Ground state of a quantum graph with one independent loop and four Dirichlet ends

The wires are AB, AC, BD, CE, DE, EF, AO, BO, CO, DO of length 1. On each, the Hamiltonian is −d²/dx². At an end marked O, ψ = 0. At the vertices A to F, ψ is continuous and its outgoing slopes add up to zero. Bound the lowest level λ₁.

Bounds are rounded outwards (lower ones down, upper ones up), and the tabulated energies are rounded up. Gaps come from the printed bounds.

The total length is 10, and cutting EF would isolate a part from O, so rearrangement onto an interval with one free end gives λ₁ ≥ π²/400 ≥ 0.0246.

The torsion function w solves −w″ = 1. Its vertex values, named after the vertices, obey Σ(own − neighbour's)/ℓ = Σℓ/2, summed over a vertex's wires, of lengths ℓ:

6A − 2B − 2C = 3
−2A + 6B − 2D = 3
−2A + 6C − 2E = 3
−2B + 6D − 2E = 3
−2C − 2D + 6E − 2F = 3
−2E + 2F = 1

So (A, B, C, D, E, F) = (11, 11, 13, 13, 19, 22)/6.

wire | ℓ | w, with x from the first end | maximum | ∫w | ∫w²
AB | 1 | 11/6 + x/2 − x²/2 | 47/24 at x = 1/2 | 23/12 | 3.6750
AC | 1 | 11/6 + 5x/6 − x²/2 | 2.181 at x = 5/6 | 25/12 | 4.3509
BD | 1 | 11/6 + 5x/6 − x²/2 | 2.181 at x = 5/6 | 25/12 | 4.3509
CE | 1 | 13/6 + 3x/2 − x²/2 | 19/6 at E | 11/4 | 7.6472
DE | 1 | 13/6 + 3x/2 − x²/2 | 19/6 at E | 11/4 | 7.6472
EF | 1 | 19/6 + x − x²/2 | 11/3 at F | 7/2 | 12.2722
AO | 1 | 11/6 − 4x/3 − x²/2 | 11/6 at A | 1 | 1.2815
BO | 1 | 11/6 − 4x/3 − x²/2 | 11/6 at B | 1 | 1.2815
CO | 1 | 13/6 − 5x/3 − x²/2 | 13/6 at C | 7/6 | 1.7537
DO | 1 | 13/6 − 5x/3 − x²/2 | 13/6 at D | 7/6 | 1.7537

For a positive function, the least value of −w″/w is a lower bound (Barta), so λ₁ ≥ 1/max w ≥ 0.2727. As a trial state, w gives λ₁ ≤ ∫w/∫w² ≈ 19.417/46.014, at most 0.4220.

A bound on λ₂ comes from the trace of the Green function. Between vertices it is the inverse R of the conductance matrix, and 66R has the lower triangle

A: 31
B: 13 31
C: 14 8 34
D: 8 14 10 34
E: 11 11 22 22 55
F: 11 11 22 22 55 121

Setting ψ = 0 at all vertices lowers no level, and reduces Σ1/λₙ by T = Σℓ(Rᵤᵤ + Rᵤᵥ + Rᵥᵥ)/3 = (75 + 79 + 79 + 111 + 111 + 231 + 31 + 31 + 34 + 34)/198 = 136/33. It leaves the lowest levels π² and π². So 1/λ₁ ≤ T + 1/π², or λ₁ ≥ 0.2368, and 1/λ₂ ≤ T + 2/π² − 1/0.4220, or λ₂ ≥ 0.511.

With more digits, the energy of w is 19.4167/46.0139 ≈ 0.42197, and its variance is 10/46.0139 − 0.42197² ≈ 0.0393. Temple's bound is 0.42197 − 0.0393/(0.511 − 0.42197), which leaves nothing. Each further step solves −v″ = w and replaces w by v. The table gives its energy and variance, and Temple's bound both with λ₂ ≥ 0.511 and with λ₂ ≥ 1.25, which an exact count of levels proves.

step | upper | variance | lower, with 0.511 | with 1.25 | smaller gap/upper | time so far
1 | 0.4220 | 0.0393 | no bound | 0.3745 | 11% | <1 ms
2 | 0.40566 | 0.00149 | 0.3915 | 0.4038 | 0.46% | 2 ms
3 | 0.404117 | 0.000151 | 0.40270 | 0.40393 | 0.046% | 3 ms
4 | 0.403958 | 1.5525×10⁻⁵ | 0.403812 | 0.403939 | 0.0047% | 4 ms